Gap of a valence-bond solid of spins 5/2 and 3

An infinite chain repeats the sites A, B, C, D, of spins 5/2, 5/2, 3, 3. H = Σhᵢ has 2P(4) + 2P(5) on AB, P(7/2) + P(9/2) + P(11/2) on BC, 4P(4) + 4P(5) + 4P(6) on CD and P(7/2) + P(9/2) + P(11/2) on DA, where P(J) projects two neighbours on total spin J. Bound the bulk gap Δ.

All bounds are rounded outwards (lower ones down, upper ones up). The percentage width comes from the printed bounds, as does the percentage after “at least”, which is rounded down.

The ground state Ω has n = 2, 3, 3, 3 spin-½ singlets on AB, BC, CD, DA, which caps J at 3, 5/2, 3, 5/2, and is unique by the AKLT argument. With x = Sᵢ·Sᵢ₊₁:
AB: J = 0, 1, 2, 3, 4, 5 has x = −35/4, −31/4, −23/4, −11/4, 5/4, 25/4, so h = −(4x + 35)(4x + 31)(4x + 23)(4x + 11)(8x − 55)/14515200
BC, DA: J = 1/2, 3/2, 5/2, 7/2, 9/2, 11/2 has x = −10, −17/2, −6, −5/2, 2, 15/2, so h = (x + 10)(2x + 17)(x + 6)(8x² − 86x + 215)/151200
CD: J = 0, 1, 2, 3, 4, 5, 6 has x = −12, −11, −9, −6, −2, 3, 9, so h = (x + 12)(x + 11)(x + 9)(x + 6)(2x² − 26x + 75)/85050

Upper bounds. The single mode ΣuᵢSᵢᶻΩ is orthogonal to Ω. Sᵢᶻ raises a bond's total spin J by at most 1, so the bond costs K|uᵢ − uᵢ₊₁|², with K the product of the top J's probability, the mean squared matrix element and the first penalty. Correlations are ⟨SᵢᶻSⱼᶻ⟩ = (Sᵢ+1)(Sⱼ+1)/3 times −n/(n+2) for each bond between.
bond | J: probability | squared element | K | −n/(n+2)
AB | 0: 1/8, 1: 63/200, 2: 7/20, 3: 21/100 | 3 → 4: 20/21 | 2/5 | −1/2
BC | 1/2: 1/3, 3/2: 32/75, 5/2: 6/25 | 5/2 → 7/2: 10/7 | 12/35 | −3/5
CD | 0: 1/7, 1: 12/35, 2: 12/35, 3: 6/35 | 3 → 4: 11/7 | 264/245 | −3/5
DA | 1/2: 1/3, 3/2: 32/75, 5/2: 6/25 | 5/2 → 7/2: 10/7 | 12/35 | −3/5
For uᵢ = (−1)ⁱ a cell has energy 424/49 and squared norm 43091/669, so Δ ≤ 0.135. Multiplying uᵢ by 2, 2, 1, 1 on A, B, C, D changes these to 4136/245 and 92084/669, so Δ ≤ 0.123. Optimizing a plane wave that alters Ω's matrix-product tensors on 1, 2 sites (41, 240 parameters, 0.2 s) gives Δ ≤ 0.106, 0.0690 at a phase per cell of 0. On 1 site, waves with Sᶻ = 0, 1, 2 give 0.106, 0.106, 0.355.

On three sites the penalized spins of the two bonds overlap by 6j symbols. The lowest sectors of h₁ + h₂ with several states in which both bonds can be penalized:
sites | total spin | bond spins | overlaps | least nonzero level
ABC | 3 | 4,5 × 7/2,9/2,11/2 | [[4√11/21,19√55/462,√66/154], [2√66/63,5√330/1386,√11/462]] | 0.3268
ABC | 4 | 4,5 × 7/2,9/2,11/2 | [[4/7,25√11/154,√6006/462], [2√26/21,5√286/462,1/√924]] | (E − 1)(86436E⁴ − 518616E³ + 965496E² − 562716E + 39325) = 0, E = 0.08054
ABC | 5 | 4,5 × 7/2,9/2,11/2 | [[√26/42,25√154/462,√66/22], [√39/9,5√231/198,1/√99]] | (E − 1)(E − 3)(882E² − 2646E + 1339) = 0, E = (63 − √1291)/42
BCD | 5/2 | 7/2,9/2,11/2 × 4,5 | [[4√11/21,2√66/63], [19√55/462,5√330/1386], [√66/154,√11/462]] | (E − 1)(21609E⁴ − 216090E³ + 664195E² − 619850E + 150645) = 0, E = 0.3781
BCD | 7/2 | 7/2,9/2,11/2 × 4,5,6 | [[13√330/462,5√5/21,√1001/231], [74√3/231,43√22/924,√910/924], [√195/77,√1430/924,√14/924]] | 0.07631
BCD | 9/2 | 7/2,9/2,11/2 × 4,5,6 | [[−2√33/231,√182/21,√143/33], [47√39/462,17√154/462,4/33], [√78/22,√77/66,√2/66]] | (E − 5)(9261E⁴ − 92610E³ + 292551E² − 305130E + 95953) = 0, E = 0.5873
DAB has the same least levels as ABC.
CDA has the same least levels as BCD.
Over all sectors, listed or not, the nonzero levels are at least 0.0805 on ABC and DAB; 0.0763 on BCD and CDA. As H² ≥ Σ(hᵢ + hᵢ₊₁)² − Σhᵢ², and h² is at most its largest weight times h, H² ≥ γH holds with γ, set by CD, equal to 0.0763 + 0.0763 − 4, which is not positive.

Lower bounds. Let εₘ be the least nonzero level of m consecutive terms with open ends. Terms more than 1 apart commute, so their products are ≥ 0, and ‖h‖ ≤ 4. Squaring the block and adding its translates, as Knabe did, then gives Δ ≥ (mεₘ − 4)/(m − 1), which no length below makes positive. More flexibly, a semidefinite program makes Σᵢⱼhᵢhⱼ/(m − |i − j|) − γΣhᵢ/m + Y⊗1 − 1⊗Y ≥ 0 on the block, where Y acts on the excited states of m − 1 terms, within each total spin. Over all translates Y cancels and only distant products are missing, so H² ≥ γH and Δ ≥ γ.
m | largest matrix | εₘ ≥ | its total spin and sites | unknowns in Y | γ | seconds
2 | 6 | 0.0763 | 7/2, BCD | 11 | fails (≈ −1.4) | 0.1
3 | 28 | 0.0666 | 2, ABCD | 282 | fails (≈ −0.15) | 0.7
4 | 156 | 0.0725 | 4, CDABC | 7747 | 0.0376 | 91

What mattered at m = 4. Each version of that inequality is limited by a worst block state (uncertified), whose products at distance 0, 1, … add up to about the best γ, in units of its energy. With Y = 0 it has 21, 29, 29, 21% of its energy on successive terms (averaged over degenerate states), whereas Y forces equal shares, on average over where the block starts.
version | % of its energy in the leading parts of h | products by distance | γ
Y = 0 | BC(7/2): 27.6, DA(7/2): 27.6, CD(4): 16.8, BC(9/2): 7.2, the rest: 20.8 | 1.739, −2.411, 0.353, 0.011 | none
no products beyond distance 1 | BC(7/2): 23, DA(7/2): 23, BC(9/2): 12, DA(9/2): 12, the rest: 30 | 1.625, −2.101 | none
full | BC(7/2): 29, DA(7/2): 29, AB(4): 13, CD(4): 9, the rest: 20 | 1.5045, −1.7545, 0.2788, 0.0088 | 0.0376

So 0.0376 ≤ Δ ≤ 0.0690, a width of 46% of the upper bound. The bound from the best explicit u above is too high by at least 78%.